Lowest level of a polyomino of 13 squares with free and hard walls

A B · · ·
· C D E ·
· F G H I
J K L M ·

In the union of these 13 unit squares, a particle has the energy ∫|∇ψ|² + ∮αψ², so that ∂ψ/∂n + αψ = 0 on the boundary. Here α = ∞ (hard, ψ = 0) along the left of J and the right of B; and α = 0 (free, or Neumann) on every other wall. Bound the lowest eigenvalue λ, in the continuum. Then bound the probabilities of some well-occupied squares.

Bounds, including those on probabilities, are rounded outwards (lower ones down, upper ones up). Gaps and the probabilities' ranges come from the printed bounds.

Along a straight run of squares, the energy per unit probability is at least the lowest level of an interval with the same length and end coefficients.

direction | runs | length | α at the ends | level ≥
along x | AB | 2 | 0, ∞ | 0.616
along x | CDE | 3 | 0, 0 | 0
along x | FGHI | 4 | 0, 0 | 0
along x | JKLM | 4 | 0, ∞ | 0.154
along y | A, I, J | 1 | 0, 0 | 0
along y | BCFK | 4 | 0, 0 | 0
along y | DGL, EHM | 3 | 0, 0 | 0

No square's two runs are cheaper than C's, so slicing gives only λ ≥ 0.

From above, try a piecewise bilinear ψ with these corner values:

 4  2  0  ·  ·  ·
 3  4  0 13 16  ·
 ·  8 10 14 18 20
 0  8 13 16 19 20
 0  7 13 17 18  ·

Summed over A to M, ∫|∇ψ|² = (12 + 64 + 336 + 696 + 88 + 96 + 112 + 88 + 16 + 340 + 184 + 76 + 28)/6 = 356 and ∫ψ² = (384 + 112 + 1248 + 3408 + 8416 + 3468 + 6376 + 10144 + 13348 + 676 + 3874 + 7870 + 11038)/36 = 3909/2. So λ ≤ 712/3909 ≤ 0.1822.

Hersch's method gives each shared edge its own number p, and adds p∫ψ² over that edge to the energy on one side and −p∫ψ² on the other, which changes nothing in total. Each square then separates into intervals with these Robin coefficients at their ends (α at walls), and λ is at least the lowest square's level. The table gives each interval's two coefficients and its ground state, with rounded constants and coordinates measured within the square, and adds up the exact levels, each rounded down.

square | x ends: ground state | y ends: ground state | level ≥
A | (0, 0.11): cos(0.326x) | (0, 0): 1 | 0.106
B | (−0.11, ∞): sin(1.50(1−x)) | (−1.31, 0): cosh(1.46(1−y)) | 2.242 − 2.131 = 0.111
C | (0, −0.47): cosh(0.744x) | (−0.16, 1.31): sin(0.819(1−y) + 0.56) | −0.554 + 0.670 = 0.116
D | (0.47, −0.18): cos(0.433x − 0.83) | (−0.08, 0): cosh(0.287(1−y)) | 0.187 − 0.083 = 0.104
E | (0.18, 0): cos(0.412(1−x)) | (−0.06, 0): cosh(0.247(1−y)) | 0.169 − 0.062 = 0.107
F | (0, −0.23): cosh(0.499x) | (0.21, 0.16): cos(0.599y − 0.34) | −0.249 + 0.358 = 0.109
G | (0.23, −0.16): cos(0.180x − 0.91) | (0, 0.08): cos(0.279y) | 0.032 + 0.077 = 0.109
H | (0.16, −0.11): cos(0.179x − 0.73) | (0.02, 0.06): cos(0.281y − 0.071) | 0.031 + 0.079 = 0.110
I | (0.11, 0): cos(0.326(1−x)) | (0, 0): 1 | 0.106
J | (∞, −0.96): sin(0.345x) | (0, 0): 1 | 0.119
K | (0.96, −0.28): sin(0.578x + 0.54) | (0, −0.21): cosh(0.475y) | 0.333 − 0.226 = 0.107
L | (0.28, −0.13): cos(0.329x − 0.71) | (0, 0): 1 | 0.108
M | (0.13, 0): cos(0.353(1−x)) | (0, −0.02): cosh(0.142y) | 0.124 − 0.021 = 0.103

Hence λ ≥ 0.103, set by M. Subdividing tightens this. Each row below uses the optimal p on its grid for the lower bound, and Rayleigh–Ritz with piecewise biquadratic functions for the upper one. Graded parts grow as 1:3:5:… from both ends.

parts per side | numbers p | functions | lower | upper | gap/upper | time
1 | 16 | 67 | 0.108 | 0.155 | 30% | 7 ms
2 equal | 84 | 239 | 0.118 | 0.149 | 21% | 20 ms
4 graded | 376 | 895 | 0.128 | 0.143 | 10% | 30 ms
8 graded | 1584 | 3455 | 0.1341 | 0.1401 | 4.3% | 0.1 s
16 graded | 6496 | 13567 | 0.1366 | 0.1391 | 1.8% | 0.6 s

Add a potential ±v where the ground state has probability P. As a trial state it gives λ(±v) ≤ λ ± vP, so with λ ≤ 0.1391, Hersch's lower bounds on λ(+v) and λ(−v) confine P.

place | v | λ(+v) ≥ | λ(−v) ≥ | proved range of P | best trial state
I | 0.2 | 0.1660 | 0.0964 | 13.4% to 21.4% | 17.4%
M | 0.2 | 0.1618 | 0.1059 | 11.3% to 16.6% | 14.0%
H | 0.5 | 0.1997 | 0.0623 | 12.1% to 15.4% | 13.8%
E | 0.2 | 0.1581 | 0.1098 | 9.5% to 14.7% | 12.0%